Delsarte–Yudin bounds for 27 axes on ℝP² with the Gaussian core exp(−8r²)

N = 27 undirected axes in ℝ³ act as classical particles. Two at an angle θ have the distance r = sin θ. The energy E sums exp(−8r²) over all 351 pairs, and E₀ is its minimum.

Bounds are rounded outwards (lower ones down, upper ones up). Gaps come from the printed bounds, and shares of the gap are rounded so that they add up.

With t = cos²θ, a pair has f(t) = exp(8t − 8). The zonal polynomials of ℝP² are P₁ = (3t − 1)/2, P₂ = (35t² − 30t + 3)/8, P₃ = (231t³ − 315t² + 105t − 5)/16, P₄ = (6435t⁴ − 12012t³ + 6930t² − 1260t + 35)/128, P₅ = (46189t⁵ − 109395t⁴ + 90090t³ − 30030t² + 3465t − 63)/256, … By the addition theorem, each structure factor S_k = 1 + (2/27) Σ_pairs P_k(t) is a sum of squares. For h = Σ c_k P_k,
E = 364.5 c₀ − 13.5 h(1) + Σ_pairs (f − h) + 13.5 Σ_(k≥1) c_k S_k,
so E₀ ≥ 364.5 c₀ − 13.5 h(1) if h ≤ f and c₁, c₂, … ≥ 0.

Where should h touch f? The uniform moments are ⟨t^j⟩ = 1/3, 1/5, 1/7, 1/9, 1/11, 1/13, … If S₁ to S_m vanished, a particle's 26 partners would have Σ t^j = 27⟨t^j⟩ − 1 = 8, 22/5, 20/7, 2, 16/11, 14/13, … up to j = m. Rule m, the Gauss or Radau quadrature for these sums, puts w partners at each root t of a polynomial. As f's derivatives are nonnegative, its Hermite interpolant there is an h ≤ f. Each has c_k ≥ 0, and proves E₀ ≥ 13.5 Σ w f. The last column is the rule's own 1 + Σ w P_(m+1)(t), which no real configuration can make negative. All entries are calculated from the unrounded t and w.
m | polynomial | t (w) | f(t) | lower bound | S_(m+1)
1 | 13t − 4 | 4/13 (26) | 0.003933 | 1.3 | −8.5
2 | t(20t − 11) | 0 (11.45), 11/20 (14.55) | 0.0003355, 0.02732 | 5.41 | −6.3
3 | 245t² − 190t + 17 | 0.103 (16.66), 0.672 (9.34) | 0.0007660, 0.07269 | 9.33 | −4.5
4 | t(357t² − 350t + 65) | 0 (7.09), 0.249 (12.09), 0.731 (6.82) | 0.0003355, 0.002457, 0.1167 | 11.183 | −2.5
5 | 462t³ − 525t² + 140t − 5 | 0.042 (10.94), 0.341 (9.23), 0.753 (5.83) | 0.0004699, 0.005142, 0.1387 | 11.624 | 0.55
At m = 6, the rule has a root outside (0, 1). Rule 5 has S₇ = 6.8, S₈ = −2.3, S₉ = 0.33, S₁₀ = 0.55, S₁₁ = 0.82.

For an explicit h of degree 4, round the nodes to 0, 0.25, 0.25, 0.75, 0.75 (doubled where h is tangent). Calculated unrounded and shown to 5 decimals, f's divided differences are
order 0: 0.00034, 0.00248, 0.00248, 0.13534, 0.13534
order 1: 0.00857, 0.01983, 0.26571, 1.08268
order 2: 0.04503, 0.49177, 1.63394
order 3: 0.59565, 2.28434
order 4: 2.25159
h = 0.00034 + 0.00857t + 0.04503t(t − 0.25) + 0.59565t(t − 0.25)² + 2.25159t(t − 0.25)²(t − 0.75)
= 0.00034 − 0.071t + 0.73227t² − 2.21884t³ + 2.25159t⁴
= 0.05632 + 0.22425 P₁ + 0.23157 P₂ + 0.13743 P₃ + 0.04479 P₄.
Here f − h = t(t − 0.25)²(t − 0.75)² f⁽⁵⁾(ξ)/120 ≥ 0, h(1) = 0.69436 and E₀ ≥ 11.15.

Rule 5 violates S₈ ≥ 0. Linear programs go further, with h ≤ f proved in interval arithmetic.
degree | k > 5 held at S_k ≈ 0 | nearest shells t (w) with w ≥ 0.01, uncertified | lower bound | next S_k ≤ −0.002 (k ≤ 20) | seconds
8 | 8 | 0.065 (8.84), 0.353 (8.74), 0.754 (5.76) | 11.641 | S₉ = −2.1 | 0.05
9 | 8, 9 | 0.167 (4.06), 0.375 (7.41), 0.756 (5.66) | 11.658 | S₁₀ = −1.5 | 0.05
10 | 8, 9, 10 | 0.263 (5.03), 0.411 (4.93), 0.758 (5.57) | 11.6679 | S₁₁ = −0.17 | 0.04
11 | 8, 9, 10, 11 | 0.271 (5.2), 0.416 (4.61), 0.758 (5.57) | 11.6684 | S₁₆ = −0.83 | 0.04
20 | 8, 9, 10, 11, 16, 17, 20 | 0.285 (4.48), 0.418 (4.4), 0.758 (5.56) | 11.6685 | – | 0.06

The best of 1000 numerical descents has, numerically, the point group D3d, 7 kinds of site and the Delaunay coordinations 5 (×6), 6 (×21), with t from 6×10⁻⁶ to 0.819. Its verified energy gives 11.6685 ≤ E₀ ≤ 11.7625. Relative to the upper bound, the gap is 89% at degree 1, 54% at 2, 21% at 3, 4.9% at 4, 1.2% at 5, 1.0% at 8, 0.89% at 9, 0.80% at 10, 0.80% at 11 and 0.80% at 20.

Of the remaining gap of 0.0940, Σ (f − h) supplies 37.6% (all shares are uncertified, and from unrounded values). Here the trial's pairs are assigned to the relaxed optimum's nearest shell in t:
r | partners, relaxed | partners, trial | share of gap
0.492 | 5.56 | 5.78 | 36.9%
0.763 | 4.40 | 4.44 | 0.6%
0.846 | 4.48 | 2.44 | 0.1%
0.884 | 1.05 | 3.56 | under 0.1%
0.971 | 6.95 | 4.67 | under 0.1%
0.990 | 1.95 | 3.56 | under 0.1%
1.000 | 1.60 | 1.56 | under 0.1%
The S_k supply 62.4%, with 5.7% from those that the next table leaves out. Forbidding P_k at degree 20 adds the last column to the relative gap. A 0 means zero within the solvers' tolerance.
k | c_k | relaxed S_k | trial S_k | share of gap | loss
1 | 0.240 | 0 | 0.00071 | 2.5% | 97%
2 | 0.250 | 0 | 0.00013 | 0.5% | 80%
3 | 0.157 | 0 | 0.010 | 23.2% | 44%
4 | 0.0652 | 0 | 0.020 | 18.6% | 16%
5 | 0.0152 | 0 | 0.016 | 3.4% | 3.8%
6 | 0 | 1.2 | 1.6 | 0% | 0
7 | 0 | 4.7 | 3.9 | 0% | 0
8 | 0.00219 | 0 | 0.095 | 3.0% | 0.20%
9 | 0.00231 | 0 | 0.17 | 5.5% | 0.13%

No slack term can exceed the gap, so a ground state has every r ≥ 0.22 (by interval bounds on the last f − h; the trial's least is 0.426) and S₁ ≤ 0.0940/(13.5c₁) ≤ 0.030.